A strict-correlation bound on the ground state of three electrons hopping on 9 sites of a body-centred cubic lattice

A finite lattice model has three spin-½ electrons, at most two per site. With coordinates in units of 1/√3, the sites are A (1,1,0), B (0,2,1), C (2,2,1), D (1,1,2), E (3,1,2), F (1,3,2), G (2,0,3), H (2,2,3), J (1,1,4). The softened Coulomb pair energy 120/√(r² + 1) is rounded to w = 85, 79, 63, 56, 54, 48 at squared distances r² = 1, 4/3, 8/3, 11/3, 4, 16/3. A pair on one site has w = 120. With n_i counting the particles on site i, the Hamiltonian is Ĥ = T + W, where W is the total repulsion and T hops with amplitude −t = −8 along the bonds AB, AC, BD, BF, CD, CE, CF, DG, DH, EG, EH, FH, GJ, HJ. E₀ is its lowest eigenvalue.

Bounds are rounded outwards (lower ones down, upper ones up). Gaps come from the printed numbers.

The pair energies are
    A   B   C   D   E   F   G   H   J
A 120  85  85  79  63  63  56  56  48
B     120  79  85  56  85  54  63  56
C         120  85  85  85  63  79  56
D             120  79  79  85  85  79
E                 120  63  85  85  63
F                     120  56  85  63
G                         120  79  85
H                             120  85
J                                 120

Upper bounds. Without hopping, a best configuration (list of occupied sites) is AEJ, with repulsion 63 + 48 + 63 = 174, so E₀ ≤ 174. A trial vector from diagonalizing 324 states of least |S_z| gives E₀ ≤ 141.84, with ⟨n⟩ = A 0.59, B 0.35, C 0.21, D 0.08, E 0.30, F 0.30, G 0.35, H 0.21, J 0.59 (rounding makes them total 2.98). Gaps are relative to the 32.16 that hopping gains.

Lower bounds. For any potential u, Ĥ = (T + Σ u_i n_i) + (W − Σ u_i n_i). The first part describes free fermions, and is at least the sum of its lowest filled levels, which are rounded down here. The second is classical, and is at least its minimum over the 156 configurations.
1. Take u = 0. The filled levels sum to −2·26.20 − 12.95 = −65.35. The classical minimum is 174, at AEJ (tied with AFJ). So E₀ ≥ 108.65 (gap 103%).
2. Take the mean field of the trial occupations, Σ_{j≠i} w_ij ⟨n_j⟩ + 60⟨n_i⟩, rounded and shifted: u = (0, 15, 33, 54, 16, 16, 15, 33, 0). The filled levels sum to −2·8.28 − 5.36 = −21.92. The classical minimum is 249 − 120 = 129, at CDH. So E₀ ≥ 107.08 (gap 108%).
3. Maximize over u, which is Kohn–Sham theory with the strictly correlated functional, and round: u = (0, 5, 22, 34, 6, 6, 5, 22, 0). The filled levels sum to −2·14.81 − 8.82 = −38.44. The classical minimum is 220 − 56 = 164, at ADH (tied with AFG, AGH, BCG, BCJ, BEJ, BGH and CDJ). So E₀ ≥ 125.56 (gap 51%).

Before u is rounded, mixtures of the free ground states and of the classical minima share one density, A 0.50, B 0.46, C 0.18, D 0.09, E 0.32, F 0.32, G 0.46, H 0.18, J 0.50 (uncertified; rounding makes them total 3.01). The determinant of the filled levels is itself a trial state, with energy at most 152.5. The gap of 16.28 has two sources: the trial vector lies 6.32 above step 3's sum of levels and 9.96 above its classical minimum. Eight of the vector's likeliest configurations are
configuration | repulsion W | Σu | W − Σu above its minimum | probability
AEJ | 63 + 48 + 63 = 174 | 6 | 4 | 0.088
AFJ | 63 + 48 + 63 = 174 | 6 | 4 | 0.088
AFG | 63 + 56 + 56 = 175 | 11 | 0 | 0.077
BEJ | 56 + 56 + 63 = 175 | 11 | 0 | 0.077
ACJ | 85 + 48 + 56 = 189 | 22 | 3 | 0.046
AHJ | 56 + 48 + 85 = 189 | 22 | 3 | 0.046
AGH | 56 + 56 + 79 = 191 | 27 | 0 | 0.039
BCJ | 79 + 56 + 56 = 191 | 27 | 0 | 0.039

Changing the hopping, with u optimized anew and each gap relative to that hopping's gain:
t | E₀ ≥, with u = 0 | E₀ ≥, best u | E₀ ≤ | gap
2 | 157.6 | 165.33 | 170.81 | 172%
5 | 133.1 | 146.63 | 159.21 | 85%
8 | 108.6 | 125.56 | 141.84 | 51%
15 | 51.5 | 72.97 | 92.11 | 23%
50 | −234.4 | −207.44 | −186.33 | 5.9%
200 | −1459.3 | −1430.49 | −1408.56 | 1.4%